Order of two Bloch levels at Γ in a face-centred orthorhombic lattice with space group Fddd

A particle in the infinite continuum has H = −∇² + V, with

V = 0.3 C₁
C₁ = sin(x + y) sin z + cos(x − y) cos z

The coordinates are the phases bᵢ·r of the conventional cell's reciprocal basis, so ∇² = ∂x² + 0.75∂y² + 1.25∂z², with energies in units of ħ²b₁²/2m. Reciprocal vectors G = (h, j, l) have integer entries that are all even or all odd, and |G|² = h² + 0.75j² + 1.25l².

At Bloch vector k = (0, 0, 0), sector A is even under (x, y, z) → (x + π/2, y + π/2, −z) and (x + π/2, −y, z + π/2), and odd under (−x, y + π/2, z + π/2). Sector B is even under (−x, y + π/2, z + π/2), and odd under (x + π/2, −y, z + π/2) and (x + π/2, y + π/2, −z). Bound their lowest levels, E_A and E_B, and Δ = E_B − E_A.

Bounds and percentage ranges are rounded outwards (lower limits down, upper ones up). Percentages, and bounds on Δ for this V, come from the printed numbers.

Term by term V ≥ −(0.3×2) = −0.6, and subdividing the cell proves V ≥ v = −0.425.

Sector A has symmetrized waves of kinetic energy 3, 7, 9, …, of which seven are needed.

function | kinetic energy t | mean square
f₁ = cos(x + y) sin z − sin(x − y) cos z | 3 | 1/2
f₂ = cos 2x sin 2y | 7 | 1/4
f₃ = cos 2x sin 2z | 9 | 1/4
f₄ = sin(x + 3y) cos z − cos(x − 3y) sin z | 9 | 1/2
f₅ = sin(3x + y) cos z + cos(3x − y) sin z | 11 | 1/2
f₆ = sin 2x cos 2y cos 2z | 12 | 1/8
f₇ = cos(3x + 3y) sin z + sin(3x − 3y) cos z | 17 | 1/2

C₁f₁ = (1/2) f₂ + (1/2) f₃ − (1/2) f₆
Vf₁ = 0.15 f₂ + 0.15 f₃ − 0.15 f₆
C₁f₂ = (1/4) f₁ + (1/4) f₄ + (1/4) f₅ − (1/4) f₇
Vf₂ = 0.075 f₁ + 0.075 f₄ + 0.075 f₅ − 0.075 f₇

So f₁ has energy θ = 3, and squared couplings (after normalization) w₂ = 0.15²/2 = 0.01125, w₃ = 0.15²/2 = 0.01125 and w₆ = 0.15²/4 = 0.005625. Orthogonal to f₁ and f₂, H ≥ t + v ≥ 9 − 0.425 = 8.575. So E = 2.9945 is a lower bound if the Schur complement of H − E on f₁ and f₂ is nonnegative. Each other function lowers that by at most the product of its couplings over t + v − E, which leaves 1/2 × [[a, b], [b, c]], with
a = 0.0055 − 0.01125/5.5805 − 0.005625/8.5805 ≥ 0.00282
c = 2.00275 − 0.005625/5.5805 − 0.005625/7.5805 − 0.005625/13.5805 ≥ 2.00058
b = 0.075
As a > 0 and ac ≥ b², E_A ≥ 2.9945. From above, f₁ + u f₂ has energy (3 + 0.15 u + 3.5 u²)/(1 + 0.5 u²), and u = −0.037 gives E_A ≤ 2.9972.

Sector B starts at t = 3, 4, 8, …, of which five are needed.

function | t | mean square
g₁ = cos(x + y) cos z − sin(x − y) sin z | 3 | 1/2
g₂ = cos 2x | 4 | 1/2
g₃ = cos 2y cos 2z | 8 | 1/4
g₄ = sin(3x + y) sin z + cos(3x − y) cos z | 11 | 1/2
g₅ = cos 2x sin 2y sin 2z | 12 | 1/8

C₁g₁ = (1/2) g₂ + (1/2) g₃ + (1/2) g₅
Vg₁ = 0.15 g₂ + 0.15 g₃ + 0.15 g₅
C₁g₂ = (1/2) g₁ + (1/2) g₄
Vg₂ = 0.15 g₁ + 0.15 g₄

Here θ = 3, and w₂ = 0.15² = 0.0225, w₃ = 0.15²/2 = 0.01125 and w₅ = 0.15²/4 = 0.005625. Keeping g₁ and g₂, with E = 2.9748 below 8 − 0.425:
a = 0.0252 − 0.01125/4.6002 − 0.005625/8.6002 ≥ 0.0221
c = 1.0252 − 0.0225/7.6002 ≥ 1.02223
b = 0.15
As a > 0 and ac ≥ b², E_B ≥ 2.9748. From above, g₁ + u g₂ has energy (3 + 0.3 u + 4 u²)/(1 + u²), and u = −0.15 gives E_B ≤ 2.9780.

So far −0.0224 ≤ Δ ≤ −0.0165, which already puts B lower. Now let P project on a sector's n functions of least kinetic energy, listed above or not. Ritz's upper bound ignores the rest. Schur's lower bound keeps the couplings to them, but lowers V to −0.425 among them. Aronszajn's lowers W = V + 0.425 ≥ 0 to WP(PWP)⁻¹PW, and also bounds the second level, which Temple's inequality needs.

sector | n | Ritz (upper) | Schur | Aronszajn | Temple | (upper − best lower)/splitting | time
A | 1 | 3.0000 | 2.9941 | 2.9942 | 2.9921 | 30% | 5 ms
A | 4 | 2.99532 | 2.99465 | 2.99465 | 2.99390 | 3.4% | 4 ms
A | 10 | 2.99468941 | 2.99468900 | 2.99468900 | 2.99468764 | 0.0021% | 5 ms
A | 23 | 2.99468902 | 2.99468901 | 2.99468901 | 2.99468901 | 5.1×10⁻⁵% | 5 ms
B | 1 | 3.000 | 2.960 | 2.963 | 2.940 | 189% | 4 ms
B | 3 | 2.97580 | 2.97508 | 2.97509 | 2.97004 | 3.6% | 4 ms
B | 7 | 2.97511970 | 2.97511909 | 2.97511909 | 2.97511068 | 0.0031% | 4 ms
B | 17 | 2.97511913 | 2.97511911 | 2.97511911 | 2.97511876 | 0.00010% | 5 ms

Hence −0.01956991 ≤ Δ ≤ −0.01956988, and B is lower. Among all the levels at this k (uncertified), E_B is band 4.

First-order perturbation theory gives Δ = 0, missing the splitting. Second order gives 3 − 0.01125/4 − 0.01125/6 − 0.005625/9 ≈ 2.9946875 for A, which is provably too low, by 0.0077% to 0.0078% of |Δ|. For B it gives 3 − 0.0225/1 − 0.01125/5 − 0.005625/9 ≈ 2.9746250, which is provably too low, by about 2.5% of |Δ|.

With λV in place of V, the two unrounded second-order sums predict Δ ≈ −0.020063 λ².

λ | predicted | certified Δ
−1 | −0.0201 | [−0.0196, −0.0195]
0.25 | −0.00125 | [−0.00126, −0.00125]
0.5 | −0.00502 | [−0.00499, −0.00498]
1 | −0.0201 | [−0.0196, −0.0195]
2 | −0.0803 | [−0.0733, −0.0732]
4 | −0.321 | [−0.241, −0.240]